Keeping one direction of a positive remainder for a quadratic potential with a 1/r⁴ core in two dimensions

A particle in two dimensions has H = −∇² + V with V = r² + 1/r⁴ (ħ²/2m = 1). E₀ is its lowest energy with angular momentum ℓ = 3. Compare V with a solvable potential, then improve that bound by the Cauchy–Schwarz inequality.

Bounds are rounded outwards (lower ones down, upper ones up). Percentages come from the rounded numbers as printed.

Writing ψ = r³e^(3iθ)f(r) makes f a radial function in 8 dimensions, with ∇²f = f″ + 7f′/r and weight r⁷.

With the isotonic potential V₀ = r² + 19/(9r²), H₀ has levels eₙ = 4n + 26/3. It has φ = r^(1/3) e^(−r²/2) at energy e₀ = 26/3 and a gap Δ = 4 above it. The remainder P = V − V₀ + 9/8 is nonnegative,
  r⁴(V − V₀ + 9/8) = 9r⁴/8 − 19r²/9 + 1 = (9/8)(r² − 76/81)² + 7/729 ≥ 0
and dropping it gives E₀ ≥ 26/3 − 9/8 = 181/24.

Keep instead P ≥ |Pφ⟩⟨Pφ|/⟨P⟩ and H₀ ≥ e₀ + Δ(1 − |φ⟩⟨φ|). Their sum exceeds e₀ by at least the lower eigenvalue δ of a 2 × 2 matrix on the span of φ and Pφ, with trace Δ + ⟨P²⟩/⟨P⟩ and determinant Δ⟨P⟩. Averaging over the normalized φ², ⟨rⁿ⁺²⟩/⟨rⁿ⟩ = (3n + 26)/6, so ⟨1/r⁸⟩ = 81/280, ⟨1/r⁶⟩ = 27/280, ⟨1/r⁴⟩ = 9/70 and ⟨1/r²⟩ = 3/10. Then
  ⟨P⟩ = ⟨9/8 − 19/(9r²) + 1/r⁴⟩ = 9/8 − 19/30 + 9/70 = 521/840
  ⟨P²⟩ = ⟨81/64 − 19/(4r²) + 2173/(324r⁴) − 38/(9r⁶) + 1/r⁸⟩ = 81/64 − 57/40 + 2173/2520 − 57/140 + 81/280 = 337/576
  trace = 4 + (337/576)/(521/840) = 61811/12504 and determinant = 521/210
so E₀ ≥ 181/24 + δ = 181/24 + 61811/25008 − √((61811/25008)² − 521/210) > 8.1085. From above, φ itself gives E₀ ≤ 181/24 + 521/840 = 857/105 < 8.1620.

Take f = φ = r^(1/6) e^(−r²/2), so that f′/φ = 1/(6r) − r. Averaging over the normalized φ², ⟨rⁿ⁺²⟩/⟨rⁿ⟩ = (3n + 25)/6, so ⟨1/r⁴⟩ = 36/247, ⟨1/r²⟩ = 6/19 and ⟨r²⟩ = 25/6. Then
  kinetic = ⟨r² − 1/3 + 1/(36r²)⟩ = 25/6 − 1/3 + 1/114 = 73/19
  potential = ⟨r² + 1/r⁴⟩ = 25/6 + 36/247 = 6391/1482
and E₀ ≤ 73/19 + 6391/1482 = 12085/1482 < 8.1546.

So 8.1085 ≤ E₀ ≤ 8.1546, a gap of 0.74% of the height above the bottom of the well (6.26). Numerically (uncertified) E₀ ≈ 8.15238. On the same scale the lower bounds 7.5416 and 8.1085 miss it by 9.8% and 0.70%, and the upper bounds 8.1620 and 8.1546 by 0.15% and 0.035%. The projection recovers 93% of what dropping P lost.